C–D stretches of the chloromethyl radical, deuterated, with 3 quanta

In the chloromethyl radical (SMILES [CH2]Cl), take 2 C–D bonds that share their C atom (with D in place of H), and no other motion. With Δrᵢ a bond's extension and Morse parameters a = 1.92 Å⁻¹, let xᵢ = aᵢΔrᵢ ∈ ℝ, pᵢ = −i∂/∂xᵢ and yᵢ = 1 − exp(−xᵢ). Masses, angles and B3LYP/def2-TZVPP force constants, rounded, give in cm⁻¹

H = 36(p₁² + p₂²) − 5.83p₁p₂ + 39600(y₁² + y₂²) − 120y₁y₂.

With eigenvalues E₀ ≤ E₁ ≤ … counted by multiplicity, enclose the cluster E₆ to E₉, in which the bonds share 3 quanta. All claims are about this model, not about experiment.

Bounds, including derived ones and the highest Ritz value, are rounded outwards (lower ones down, upper ones up), and the fraction paid for each cross term is rounded up. Percentages come from the printed numbers.

Uncoupled, the Morse levels are 2387.970(v + ½) − 36(v + ½)². In products of those states the cluster's diagonal energies are 9101.7 for |30⟩, |03⟩; 9245.5 for |21⟩, |12⟩. Moving one quantum gives elements such as ⟨30|H|21⟩ = −155.1 and ⟨21|H|12⟩ = −179.3; for harmonic bonds 1 and 2 with a single quantum it would be −2.915·33.17 − 60/33.17 = −98.5, where 33.17 is √(39600/36). The eigenvalues of this block are the usual local-mode estimate, and are not bounds.

To count levels, pay for each cross term out of its two squares (2|ab| ≤ a² + b²). That leaves 0.919 of the pᵢ² terms and 0.998 of the yᵢ² terms, so H is at least a sum of Morse oscillators with levels 2286.925(v + ½) − 33.084(v + ½)². It gives E₆ ≥ 8734.1, which is 181 too low. But it has just 10 states with at most 3 quanta, and the lowest of the others, |04⟩, proves E₁₀ ≥ 10756.4.

That is 1269 above the highest Ritz value in those 10 products, 9486.91, so Temple's inequality, with that Ritz vector's variance, gives E₉ ≥ 9452.88. For the other levels it would divide by spacings inside the cluster. Lehmann's method needs only the outer gap: if (H − λ)(H − 10756.4) is negative on a j-dimensional space, then E_(10−j) > λ. The table gives the distance between Lehmann's and Ritz's bounds before rounding (but with their floating-point margins), for three levels and for the widest in the cluster, which is also given relative to the cluster's spread of 562.

quanta in the basis | functions | E₀ | E₆ | E₉ | widest | widest/spread | time
≤ 3 | 10 | 0.0031 | 23 | 34 | 34 | 6.0% | 20 ms
≤ 5 | 21 | 3.6×10⁻⁵ | 4.0 | 1.0 | 4.0 | 0.71% | 20 ms
≤ 7 | 36 | 6.4×10⁻⁷ | 0.018 | 0.034 | 0.042 | 0.0075% | 30 ms
≤ 9 | 55 | 1.9×10⁻⁷ | 0.0011 | 0.00073 | 0.0011 | 0.00020% | 40 ms

The best enclosures are 2368.09221 ≤ E₀ ≤ 2368.09222 and the following. The last column is the Ritz state's weight on products with all quanta in one bond, uncertified.

level | enclosure | block's eigenvalue | which is | weight
E₆ | [8915.2941, 8915.2953] | 8922.93 | too high | 0.44
E₇ | [9035.02465, 9035.02556] | 9042.68 | too high | 0.86
E₈ | [9237.05858, 9237.05952] | 9244.80 | too high | 0.56
E₉ | [9476.93287, 9476.93361] | 9483.90 | too high | 0.14

The same calculation encloses the lower clusters. The lowest 2 levels of a cluster span [188.35, 188.36] with 1 quantum, [155.80, 155.81] with 2 and [119.72, 119.74] with 3. So for these C–D bonds the span provably shrinks from 1 to 3 quanta.

Gaps and ratios use the printed bounds unless stated. Intermediate decimals and uncertified values are each rounded from full precision.